Bounds on the width of the lowest band of a planar rotor in the potential −2 cos φ + 5 cos 2φ − 6 cos 4φ

A planar rotor has H = (n − g)² + V in units of its rotational constant, with V = −2 cos φ + 5 cos 2φ − 6 cos 4φ and n = −i d/dφ on functions of period 2π. A flux of g quanta threads its ring. Bound the width of the lowest band, Δ, which is the ground energy at g = ½ minus that at g = 0.

Bounds, including derived ones, are rounded outwards (lower ones down, upper ones up). The relative width of Δ's interval comes from the printed numbers.

Gauging g away makes ψ periodic at g = 0 and antiperiodic at g = ½. Let E₀ be the lowest periodic level, and E₊ and E₋ the lowest even and odd antiperiodic ones, so that Δ = min(E₊, E₋) − E₀. In z = cos φ, V = −48z⁴ + 58z² − 2z − 11. Each of these states has the sign of a known function G, so μₜ = ∫zᵗ Gψ dφ are moments of a positive measure (Handy and Bessis). Write (H − E)Gh = GR, with primes for d/dz. Then ∫GRψ = 0 for h = zᵗ is their recursion, and their Hankel minors are nonnegative.
For E₀, with G = 1 and μ₀ = 1:
  R = (z² − 1)h″ + zh′ + (−48z⁴ + 58z² − 2z − 11 − E)h
  −48μₜ₊₄ + 58μₜ₊₂ − 2μₜ₊₁ + [(t² − 11) − E]μₜ − t(t − 1)μₜ₋₂ = 0
  μ₄ = (−11 − E − 2μ₁ + 58μ₂)/48
  μ₅ = (−10μ₁ − Eμ₁ − 2μ₂ + 58μ₃)/48
  μ₆ = (−367 − 29E − 58μ₁ + 1514μ₂ − 24Eμ₂ − 48μ₃)/1152
  μ₂μ₄ − μ₃² = (−11μ₂ − Eμ₂ − 2μ₁μ₂ + 58μ₂² − 48μ₃²)/48 ≥ 0
For E₊, with G = cos(φ/2) and μ₀ = 1:
  R = (z² − 1)h″ + (2z − 1)h′ + (−48z⁴ + 58z² − 2z − 10.75 − E)h
  −48μₜ₊₄ + 58μₜ₊₂ − 2μₜ₊₁ + [0.25(4t² + 4t − 43) − E]μₜ − tμₜ₋₁ − t(t − 1)μₜ₋₂ = 0
  μ₄ = (−43 − 4E − 8μ₁ + 232μ₂)/192
  μ₅ = (−4 − 35μ₁ − 4Eμ₁ − 8μ₂ + 232μ₃)/192
  μ₆ = (−1439 − 116E − 424μ₁ + 6272μ₂ − 96Eμ₂ − 192μ₃)/4608
  μ₂μ₄ − μ₃² = (−43μ₂ − 4Eμ₂ − 8μ₁μ₂ + 232μ₂² − 192μ₃²)/192 ≥ 0
For E₋, with G = sin(φ/2) and μ₀ = 1:
  R = (z² − 1)h″ + (2z + 1)h′ + (−48z⁴ + 58z² − 2z − 10.75 − E)h
  −48μₜ₊₄ + 58μₜ₊₂ − 2μₜ₊₁ + [0.25(4t² + 4t − 43) − E]μₜ + tμₜ₋₁ − t(t − 1)μₜ₋₂ = 0
  μ₄ = (−43 − 4E − 8μ₁ + 232μ₂)/192
  μ₅ = (4 − 35μ₁ − 4Eμ₁ − 8μ₂ + 232μ₃)/192
  μ₆ = (−1439 − 116E − 40μ₁ + 6272μ₂ − 96Eμ₂ − 192μ₃)/4608
  μ₂μ₄ − μ₃² = (−43μ₂ − 4Eμ₂ − 8μ₁μ₂ + 232μ₂² − 192μ₃²)/192 ≥ 0

An h with R > 0 contradicts this, and so excludes E. For G = 1 and E = −4.2,
  h = −z⁸ + 0.2z⁷ + 3z⁶ − 0.45z⁵ − 3.7z⁴ + 0.35z³ + 2.43z² − 0.124z − 0.737
  h′ = −8z⁷ + 1.4z⁶ + 18z⁵ − 2.25z⁴ − 14.8z³ + 1.05z² + 4.86z − 0.124
  h″ = −56z⁶ + 8.4z⁵ + 90z⁴ − 9z³ − 44.4z² + 2.1z + 4.86
  R = 48z¹² − 9.6z¹¹ − 202z¹⁰ + 35.2z⁹ + 294z⁸ − 40.46z⁷ − 186.74z⁶ + 17.062z⁵ + 51.576z⁴ − 2.282z³ − 4.902z² + 0.0932z + 0.1516
R is positive for −1 < z < 1, with minimum 0.0027 at z ≈ −0.261. Here h changes sign at z ≈ −0.916. Kept only where h < 0, so that hR < 0, the test function is a trial state of energy below E, so E₀ < −4.2.
For G = cos(φ/2) and E = −4.7,
  h = z⁸ + z⁷ − 4z⁶ − 2z⁵ + 6z⁴ + 1.35z³ − 4.14z² − 0.52z + 1.452
  h′ = 8z⁷ + 7z⁶ − 24z⁵ − 10z⁴ + 24z³ + 4.05z² − 8.28z − 0.52
  h″ = 56z⁶ + 42z⁵ − 120z⁴ − 40z³ + 72z² + 8.1z − 8.28
  R = −48z¹² − 48z¹¹ + 250z¹⁰ + 152z⁹ − 456.05z⁸ − 130.85z⁷ + 343.92z⁶ + 25.36z⁵ − 98.816z⁴ + 2.1525z³ + 9.413z² − 0.618z + 0.0154
R is positive for −1 < z < 1, with minimum 0.0045 at z ≈ −0.484. As h > 0 too, the local energy E + R/h exceeds E, and E₊ > −4.7 (Barta).
The table has the best bounds found as more moments are used, each with an exactly checked h. Diagonalization guides the search for E.

moments up to | E₀ | E₊ | E₋ | Δ | seconds
z⁴ | [−11.1, 8.2] | [−10.9, 8.4] | [−10.8, 8.5] | ≤ 19.5 | 0.1
z⁶ | [−9.5, 5.3] | [−9.3, 5.4] | [−9.3, 6.3] | ≤ 14.9 | 0.1
z⁸ | [−6.3, −0.06] | [−6.2, −0.06] | [−6.1, 0.8] | ≤ 6.24 | 0.1
z¹⁰ | [−5.2, −3.5] | [−5.2, −3.5] | [−5.2, −3.5] | ≤ 1.7 | 0.1
z¹² | [−4.62, −4.24] | [−4.62, −4.22] | [−4.60, −4.20] | ≤ 0.4 | 0.2
z¹⁶ | [−4.441, −4.429] | [−4.437, −4.424] | [−4.422, −4.408] | ≤ 0.017 | 0.2
z²⁰ | [−4.43533, −4.43515] | [−4.43092, −4.43071] | [−4.41473, −4.41451] | [0.00423, 0.00462] | 0.4
z²⁴ | [−4.4352386, −4.4352369] | [−4.4308160, −4.4308140] | [−4.4146200, −4.4146177] | [0.0044209, 0.0044246] | 0.6

The last interval for Δ has a width of 8.4×10⁻⁴ times its midpoint. At g = ½ the ground state is even about φ = 0 in this gauge, and the first excitation energy lies in [0.0161940, 0.0161983].

The same method gives Δ as the moment of inertia is scaled, with V and the unit of energy kept.

factor | Δ
0.5 | [0.076941, 0.076993]
1 | [0.0044209, 0.0044246]
2 | [0.0000569890, 0.0000569926]
3 | [0.000001959486, 0.000001959584]